Quantum bond vibrations in a C₂₆H₁₆²⁻ skeleton with six six-membered rings

In a Su–Schrieffer–Heeger model without Coulomb terms, 28 π electrons in all, each of spin ½, move on 26 carbon atoms, bonded along 1–2–3–4–5–6–7–8–9–10–11–12–13–14–1, 3–12, 6–11, 7–18–17–16–15–8, 15–22–21–20–19–16, 19–26–25–24–23–20. The one-electron matrix h has −t on each of the 31 bonds, and each t is the coordinate of its own untruncated oscillator, with the potential (t − 1)²/κ and the quantum ω. In units of an unstrained bond's hopping, κ = 0.4 and ω = 0.1. Enclose the ground energy E, counted from the free oscillators' zero-point energy.

Bounds are rounded outwards (lower ones down, upper ones up), and both terms of a bond's energy are rounded so as to lower it. The tables' gaps come from the printed numbers.

At t = 1, det(x + h) = (x − 1)²(x + 1)²(x¹¹ + x¹⁰ − 14x⁹ − 12x⁸ + 70x⁷ + 51x⁶ − 154x⁵ − 97x⁴ + 144x³ + 80x² − 41x − 21)(x¹¹ − x¹⁰ − 14x⁹ + 12x⁸ + 70x⁷ − 51x⁶ − 154x⁵ + 97x⁴ + 144x³ − 80x² − 41x + 21). The occupied Hückel levels are −2.557, −2.378, −2.099, −1.754, −1.574, −1.478, −1.352, −1.271, −1.000, −1.000, −0.715, −0.695, −0.471, 0.471, which before rounding give −35.749. A Lewis structure that doubles 1–14, 2–3, 4–5, 6–11, 7–18, 8–15, 9–10, 12–13, 16–17, 19–26, 20–23, 21–22, at t = 1.4, gives E ≤ −12·2.4 = −28.8.

At any geometry the electrons' energy is at least −tr|X| + 2μ, with X = h − μ, and tr|X| ≤ tr(A + XA⁻¹X)/2 for every matrix A > 0. That is quadratic in the t's, so H lies above a set of softened harmonic oscillators. For μ = 0 and a diagonal A, each atom adds −A/2. A bond gains −ct², with c the mean of 1/A on its two atoms, and its ground energy is −c/(1 − κc) + (ω/2)(√(1 − κc) − 1).
A = 2, as in McClelland's bound, gives E ≥ −26·1 − 31(0.625 + 0.0053) = −45.5393. Better, take A = 1.8 on the 16 atoms with two bonds and 2.2 on the ten atoms with three bonds:
ten bonds of type 2–2: c = 5/9, 1 − κc = 7/9, energy −0.7143 − 0.006
twelve bonds of type 2–3: c = 50/99, 1 − κc = 79/99, energy −0.633 − 0.0054
nine bonds of type 3–3: c = 5/11, 1 − κc = 9/11, energy −0.5556 − 0.0048
So E ≥ −(16·1.8 + 10·2.2)/2 − 10·0.7203 − 12·0.6384 − 9·0.5604 = −45.3074.

From above, relaxing the bonds to t = 1 + κp, with p the bond order, moves the levels to −3.11, −2.91, −2.59, −2.18, −1.95, −1.85, −1.67, −1.56, −1.25, −1.24, −0.92, −0.87, −0.56, 0.56, at an elastic cost of 4.210. From the unrounded levels, that determinant gives E ≤ −39.950, and mixing in states with one phonon and one electron–hole pair gives E ≤ −40.026 (50 ms). The unrounded levels' HOMO–LUMO gap goes from 0.224 to 0.315. The tables give upper minus lower bound relative to the upper bound's gain over Hückel, here 4.277. The choice A = |X|, with μ at the Fermi level, makes the inequality exact at one geometry. At the relaxed one its diagonal is 1.69, 1.62, 1.97, 1.61, 1.64, 1.92, 1.93, 1.93, 1.62, 1.62, 1.93, 1.93, 1.64, 1.67, 1.92, 1.93, 1.62, 1.62, 1.93, 1.97, 1.61, 1.64, 1.62, 1.69, 1.67, 1.64. The first two rows are worked above, and each later bound is a separate certificate with a full matrix A.
A | E ≥ | gap
a number | −45.5393 | 129%
by number of bonds | −45.3074 | 123%
|X| with every t ≈ 1.23 | −40.602 | 13%
|X| at the relaxed geometry | −40.423 | 9.3%
optimized (30 ms) | −40.355 | 7.7%

At the relaxed geometry the comparison potential touches the true one and is convex, so for classical nuclei that geometry is the global minimum (to 10⁻⁶ in energy). The optimized A leaves frequencies of 0.63 to 0.88 times ω. Against the determinant it loses 0.405, 10% of that in the potential's minimum and 90% in zero-point energy, while the phonon admixture gains 0.076. Uncertified:
bonds | Hückel p | relaxed t | mean t in the lower bound
1–2, 23–24 | 0.68 | 1.28 | 1.27
1–14, 24–25 | 0.64 | 1.25 | 1.25
2–3, 20–23 | 0.55 | 1.22 | 1.22
3–4, 20–21 | 0.54 | 1.22 | 1.21
3–12, 19–20 | 0.53 | 1.21 | 1.21
4–5, 21–22 | 0.64 | 1.26 | 1.26
5–6, 12–13, 15–22, 19–26 | 0.62 | 1.25 | 1.24
6–7, 8–15 | 0.43 | 1.16 | 1.18
6–11, 15–16 | 0.49 | 1.19 | 1.20
7–8 | 0.52 | 1.20 | 1.21
7–18, 8–9 | 0.62 | 1.26 | 1.24
9–10, 17–18 | 0.59 | 1.23 | 1.25
10–11, 16–17 | 0.64 | 1.26 | 1.24
11–12, 16–19 | 0.43 | 1.17 | 1.17
13–14, 25–26 | 0.65 | 1.26 | 1.26

one change | range of relaxed t | E ≥, relaxed A | E ≥, optimized A | E ≤ | gap
ω = 0.03 | as above | −40.093 | −40.083 | −39.975 | 2.6%
ω = 0.3 | as above | −41.367 | −41.004 | −40.145 | 20%
ω = 0.5 | as above | −42.310 | −41.566 | −40.242 | 29%
ω = 1 | as above | −44.669 | −42.805 | −40.427 | 51%
κ = 0.1 | 1.04 to 1.07 | −36.925 | −36.916 | −36.820 | 9.0%
κ = 0.2 | 1.08 to 1.14 | −38.094 | −38.070 | −37.890 | 8.4%
κ = 0.3 | 1.13 to 1.21 | −39.259 | −39.215 | −38.958 | 8.0%
κ = 1.2 | 1.45 to 1.87 | unstable | −49.402 | −48.562 | 6.6%
κ = 1.5 | 1.55 to 2.10 | unstable | −52.816 | −51.770 | 6.5%